Counting the levels of the Hellmann pseudopotential

In the continuum in three dimensions, H = −½∇² + V(r) in atomic units, with V(r) = −1/r + 2e^(−2r)/r. For E = −0.006, −0.01 and −0.024, limit the number N(ℓ) of levels below E with angular momentum ℓ, and the total Σ(2ℓ + 1)N(ℓ).

Limits and their constants are rounded outwards to the digits shown (lower ones down, upper ones up), before being turned into whole counts; bounds on q may have an extra margin. The tables' limits and the percentages come from the printed numbers.

In t = ln r, N(ℓ) counts the levels of −d²/dt² − q below −λ², where λ = ℓ + ½ and q = r²(E − V)/0.5. At E = −0.006, q = r(2 − 0.012r − 4e^(−2r)), which peaks at r ≈ 83 and vanishes at 0.348 and 167. As q ≤ 83.34 ≤ 9.5², only ℓ ≤ 8 can count (Hardy). Each nodal interval needs its own share of ∫q₊^p dt, where q₊ = max(q, 0) (Bargmann for p = 1, otherwise Glaser–Martin–Grosse–Thirring):
∫q₊ dt ≈ 164.97, times 1/2, gives N ≤ 82.49/λ
∫q₊² dt ≈ 9256.3, times 3/16, gives N ≤ 1736/λ³
∫q₊⁴ dt ≈ 4.4092×10⁷, times 945/8192, gives N ≤ 5087000/λ⁷
Solvable wells in t, with y ∝ r^b, give both limits. Morse's c + A(2y − y²) has ⌈(√A − √(λ² − c))/|b| − ½⌉ levels. A negative count means none. Interval arithmetic proves:
(a) Aimed at ℓ = 0, y = r/83 allows q ≥ −0.74 + 83(2y − y²), so N ≥ ⌈8.610 − √(λ² + 0.74)⌉.
(b) Aimed at ℓ = 6, y = r/83 allows q ≤ 2.4 + 81(2y − y²), so N ≤ ⌈8.500 − √(λ² − 2.4)⌉ for λ² > 2.4.
(c) Aimed at ℓ = 0, y = r/90 allows q ≤ 91(2y − y²), so N ≤ ⌈9.040 − λ⌉.
The table has the three integral limits that depend on λ, which are to be rounded down, and the lettered ones, which are to be rounded up. Then come the range that all the limits prove, and the true N from a validated node count.
ℓ | p=1 | p=2 | p=4 | (a) | (b) | (c) | proved | N
0 | 164.98 | 13900 | 652000000 | 7.61 | none | 8.54 | 8–9 | 8
1 | 54.994 | 515 | 298000 | 6.88 | none | 7.54 | 7–8 | 8
2 | 32.996 | 112 | 8340 | 5.96 | 6.54 | 6.54 | 6–7 | 7
3 | 23.6 | 40.5 | 791 | 5.005 | 5.37 | 5.54 | 6 | 6
4 | 18.4 | 19.1 | 137 | 4.02 | 4.28 | 4.54 | 5 | 5
5 | 14.999 | 10.5 | 33.5 | 3.04 | 3.23 | 3.54 | 4 | 4
6 | 12.7 | 6.33 | 10.4 | 2.05 | 2.19 | 2.54 | 3 | 3
7 | 10.999 | 4.12 | 3.82 | 1.06 | 1.17 | 1.54 | 2 | 2
8 | 9.71 | 2.83 | 1.59 | 0.06 | 0.15 | 0.54 | 1 | 1
The total, 284, is bracketed by 8 + 21 + 30 + 42 + 45 + 44 + 39 + 30 + 17 = 276 and 9 + 24 + 35 + 42 + 45 + 44 + 39 + 30 + 17 = 285. For ℓ ≤ 8, Bargmann alone allows 1422, and all the integrals 1059. Numerically, as λ rises from ½, N drops at λ ≈ 1.59, 2.63, 3.63, 4.63, 5.63, 6.63, 7.63 and 8.63. These have Σλ ≈ 41.00 and Σλ³ ≈ 1726, which are 50% and 99% of their Lieb–Thirring limits, 82.49 and 1736.

At E = −0.01, q = r(2 − 0.02r − 4e^(−2r)), which peaks at r ≈ 50 and vanishes at 0.348 and 100. As q ≤ 50.01 ≤ 7.5², only ℓ ≤ 6 can count. The integrals are about 98.308, 3330.3 and 5714200, so N ≤ 49.16/λ, 624.5/λ³ and 659200/λ⁷.
(a) Aimed at ℓ = 0, y = r/50 allows q ≥ −0.74 + 50(2y − y²), so N ≥ ⌈6.571 − √(λ² + 0.74)⌉.
(b) Aimed at ℓ = 0, y = r/50 allows q ≤ 50(2y − y²), so N ≤ ⌈6.572 − λ⌉.
ℓ | p=1 | p=2 | p=4 | (a) | (b) | proved | N
0 | 98.4 | 5000 | 84400000 | 5.57 | 6.08 | 6–7 | 6
1 | 32.8 | 186 | 38600 | 4.84 | 5.08 | 5–6 | 6
2 | 19.7 | 39.97 | 1090 | 3.92 | 4.08 | 4–5 | 5
3 | 14.1 | 14.6 | 103 | 2.96 | 3.08 | 3–4 | 4
4 | 10.93 | 6.86 | 17.7 | 1.98 | 2.08 | 2–3 | 3
5 | 8.94 | 3.76 | 4.33 | 1.004 | 1.08 | 2 | 2
6 | 7.57 | 2.28 | 1.35 | 0.01 | 0.08 | 1 | 1
The total, 139, is bracketed by 6 + 15 + 20 + 21 + 18 + 22 + 13 = 115 and 7 + 18 + 25 + 28 + 27 + 22 + 13 = 140.

At E = −0.024, q = 2r − 0.048r² − 4r e^(−2r), which peaks at r ≈ 21 and vanishes at 0.351 and 41.7. As q ≤ 20.84 ≤ 5.5², only ℓ ≤ 4 can count. The integrals are about 39.976, 575.77 and 172200, so N ≤ 19.99/λ, 107.96/λ³ and 19870/λ⁷.
(a) Aimed at ℓ = 0, y = r/21 allows q ≥ −1.21 + 22(2y − y²), so N ≥ ⌈4.190 − √(λ² + 1.21)⌉.
(b) Aimed at ℓ = 0, y = r/21 allows q ≤ 21(2y − y²), so N ≤ ⌈4.083 − λ⌉.
ℓ | p=1 | p=2 | p=4 | (a) | (b) | proved | N
0 | 39.98 | 864 | 2550000 | 2.98 | 3.59 | 3–4 | 4
1 | 13.4 | 31.99 | 1170 | 2.32 | 2.59 | 3 | 3
2 | 7.996 | 6.91 | 32.6 | 1.45 | 1.59 | 2 | 2
3 | 5.72 | 2.52 | 3.09 | 0.52 | 0.59 | 1 | 1
4 | 4.45 | 1.19 | 0.54 | −0.45 | −0.41 | 0 | 0
The total, 30, is bracketed by 3 + 9 + 10 + 7 = 29 and 4 + 9 + 10 + 7 = 30.